The low levels of Be₄LiH₂²⁰⁺ as a piece of the triangular lattice

Nuclei 1–7, of charges 1, 4, 4, 3, 4, 4, 1, are fixed in the xy plane at (0,2), (1,1), (2,0), (3,1), (4,0), (5,1) and (6,2), with x in units of 0.25 and y in units of 0.25√3. An electron in ℝ³, at distances r₁, …, r₇ from them, has H = −½Δ − 1/r₁ − 4/r₂ − 4/r₃ − 3/r₄ − 4/r₅ − 4/r₆ − 1/r₇ in atomic units. Which levels lie below −22.445, and in what order?

Bounds are rounded outwards (lower ones down, upper ones up). Gaps come from the printed bounds.

The point group C₂v makes the sites within {1,7}, {2,6} and {3,5} equivalent. Its 4 symmetry sectors are named here by a function that belongs to each, about the centroid, (s) being the invariant one. The second level of (s) is called 2(s). One s orbital on each of the 7 sites spans 4×(s) and 3×(x), and the 21 p orbitals span 7×(s), 7×(x), 4×(z) and 3×(xz).

The table gives the distances Rᵢⱼ and, from their unrounded values, the potential of the other charges Zⱼ and ⟨H⟩ (rounded up) in each nucleus's own 1s orbital.
site | to 1 | to 2 | to 3 | to 4 | to 5 | to 6 | to 7 | Σ Zⱼ/Rᵢⱼ | 1s energy
1 | 0 | 0.5 | 1 | 0.866 | 1.32 | 1.32 | 1.5 | 22.2 | −14.9
2 | 0.5 | 0 | 0.5 | 0.5 | 0.866 | 1 | 1.32 | 25.4 | −32.4
3 | 1 | 0.5 | 0 | 0.5 | 0.5 | 0.866 | 1.32 | 28.4 | −35.1
4 | 0.866 | 0.5 | 0.5 | 0 | 0.5 | 0.5 | 0.866 | 34.3 | −34.7

By Birman–Schwinger, the levels below −(6.7)²/2 are as many as the eigenvalues above 6.7 of Σ ZᵢPᵢₙ/n, where Zᵢ is site i's charge and Pᵢₙ projects on its shell n of Sturmians (hydrogen orbitals with exponent 6.7) in the inner product of −½Δ + 22.445. Past shell N, replacing 1/n by 0 can only lower that count, and by 1/(N+1) only raise it. The larger count is finite once 21/(N+1) < 6.7, from N = 3 on. Interval arithmetic gives these numbers of levels in each sector, and of states in all:
N | (s) | (x) | (z) | others | states | time
2 | ≥1 | ≥0 | ≥0 | ≥0 | ≥1 | 20 ms
3 | 1–5 | 1–2 | 0–1 | 0 | 2–8 | 60 ms
4 | 2–3 | 1–2 | 0–1 | 0 | 3–6 | 80 ms
6 | 3 | 2 | 1 | 0 | 6 | 0.2 s
So exactly 6 states, not counting spin, lie below −22.445.

Moving the exponent from 6.7 until a count changes encloses each level E.
level | N=4 (0.3 s) | N=8 (1.4 s) | N=11 (7.9 s) | functions | last gap/(−E)
1(s) | [−41.9, −37.9] | [−40.97, −40.68] | [−40.91, −40.80] | 1019 | 0.3%
2(s) | [−32.9, −26.8] | [−31.08, −30.51] | [−30.97, −30.77] | 1019 | 0.6%
3(s) | [−28.3, −19.1] | [−25.99, −25.29] | [−25.86, −25.62] | 1019 | 0.9%
1(x) | [−36.0, −28.9] | [−34.25, −33.69] | [−34.14, −33.93] | 983 | 0.6%
2(x) | [−28.8, −17.8] | [−25.4, −24.2] | [−25.14, −24.76] | 983 | 2%
1(z) | [−25.3, −22.3] | [−24.754, −24.658] | [−24.743, −24.725] | 785 | 0.07%
Of 11 pairs of levels in different sectors, these columns order 6, 9 and 11. N = 11 proves 1(s) < 1(x) < 2(s) < 3(s) < 2(x) < 1(z).

The first excitation, to 1(x), costs between 6.66 and 6.98.

With all lengths times 2, N = 11 gives 1(s) in [−23.99, −23.62], 1(x) in [−22.32, −21.68], 2(s) in [−21.25, −20.64], 3(s) in [−19.88, −19.20], 2(x) in [−20.5, −19.4] and 1(z) in [−15.915, −15.869]. These enclosures don't show that any pair changes order.